Bending Li₂He⁷⁺

In shape I: Nuclei 1–3, of charges 3, 2, 3, are fixed in the xy plane with R₁₂ = 0.9, R₂₃ = 1.35 and an angle of 60° at 2, which the x axis bisects. The angle opens to 90° in II, 120° in III, 150° in IV and 170° in V. An electron in ℝ³ has H = −½Δ − Σ Zᵢ/rᵢ in atomic units, Zᵢ being the 3 charges and rᵢ its distances to them. How do I, II, III, IV and V rank by the ground energy E, and by E + U with the nuclear repulsion U?

Bounds are rounded outwards (lower ones down, upper ones up). Differences and the percentage come from the printed bounds.

First, each one's point group, its repulsion, and the upper bound from an atomic orbital exp(−Zᵢrᵢ) on the best site:
I (Cs): U = 6/0.9 + 9/√1.4175 + 6/1.35 is in [18.67040, 18.67041]. Site 1 feels the potential 2/0.9 + 3/1.19 ≈ 4.74, and gives E ≤ −9.19.
II (Cs): U = 6/0.9 + 6/1.35 + 9/√2.6325 is in [16.65811, 16.65812]. Site 1 feels the potential 2/0.9 + 3/1.62 ≈ 4.07, and gives E ≤ −8.53.
III (Cs): U = 6/0.9 + 6/1.35 + 9/√3.8475 is in [15.69942, 15.69943]. Site 1 feels the potential 2/0.9 + 3/1.96 ≈ 3.75, and gives E ≤ −8.21.
IV (Cs): U = 6/0.9 + 6/1.35 + 9/2.176452 is in [15.24628, 15.24629]. Site 1 feels the potential 2/0.9 + 3/2.18 ≈ 3.60, and gives E ≤ −8.06.
V (Cs): U = 6/0.9 + 6/1.35 + 9/2.241781 is in [15.12577, 15.12578]. Site 1 feels the potential 2/0.9 + 3/2.24 ≈ 3.56, and gives E ≤ −8.02.

By Lieb's monotonicity theorem, E can't fall if none of the 3 distances shrinks.
E(I) ≤ E(II): going from one to the other stretches R₁₃ from 1.19 to 1.62.
E(II) ≤ E(III): going from one to the other stretches R₁₃ from 1.62 to 1.96.
E(III) ≤ E(IV): going from one to the other stretches R₁₃ from 1.96 to 2.18.
E(IV) ≤ E(V): going from one to the other stretches R₁₃ from 2.18 to 2.24.

Write E = −k²/2. Relative to −½Δ + k²/2, each k/rᵢ has the eigenvalue 1/n on the nth shell of Sturmians (hydrogen orbitals with exponent k) about its site. Raising these to 1/(N+1) past shell N can only strengthen the attraction, and dropping them only weaken it, so finite matrices enclose E (Birman–Schwinger). The table has these enclosures, and how many of the 10 pairs they order.
N | I | II | III | IV | V | by E | by E+U | time
2 | [−11.4, −7.3] | [−11.2, −6.6] | [−11.2, −6.3] | [−11.2, −6.2] | [−11.2, −6.2] | 0 | 0 | 40 ms
4 | [−9.96, −9.33] | [−9.34, −8.35] | [−9.15, −7.85] | [−9.10, −7.61] | [−9.09, −7.54] | 3 | 4 | 50 ms
6 | [−9.79, −9.57] | [−9.09, −8.76] | [−8.80, −8.37] | [−8.68, −8.17] | [−8.65, −8.12] | 6 | 7 | 0.1 s
8 | [−9.75, −9.63] | [−9.02, −8.86] | [−8.71, −8.51] | [−8.58, −8.33] | [−8.54, −8.29] | 7 | 9 | 0.3 s
12 | [−9.718, −9.679] | [−8.980, −8.925] | [−8.658, −8.586] | [−8.511, −8.427] | [−8.473, −8.385] | 9 | 9 | 2.9 s

N = 12 leaves open IV/V in E + U. The ground state is invariant under its point group, and the same shells give a floor ρ under the second invariant level. So an invariant Gaussian trial function with variance σ² has Temple's E ≥ ⟨H⟩ − σ²/(ρ − ⟨H⟩).
IV: 246 functions (2.1 s) give E ≤ ⟨H⟩ ≤ −8.478474 and σ² ≤ 0.000763; with ρ = −7.51, E(IV) ≥ −8.478474 − 0.000763/0.968474 ≥ −8.47927.
V: 246 functions (2.2 s) give E ≤ ⟨H⟩ ≤ −8.438415 and σ² ≤ 0.000833; with ρ = −7.47, E(V) ≥ −8.438415 − 0.000833/0.968415 ≥ −8.43928.

With the best bounds above, the differences in E are II − I in [0.699, 0.793], III − II in [0.26, 0.40], IV − III in [0.106, 0.180] and V − IV in [0.0391, 0.0409]. So I < II < III < IV < V. The widest enclosure is 5.8% of the least difference between I and V, 1.23972. The differences in E + U are IV − V in [0.0796, 0.0814], III − IV in [0.273, 0.347], II − III in [0.56, 0.70] and I − II in [1.219, 1.314]. So V < IV < III < II < I.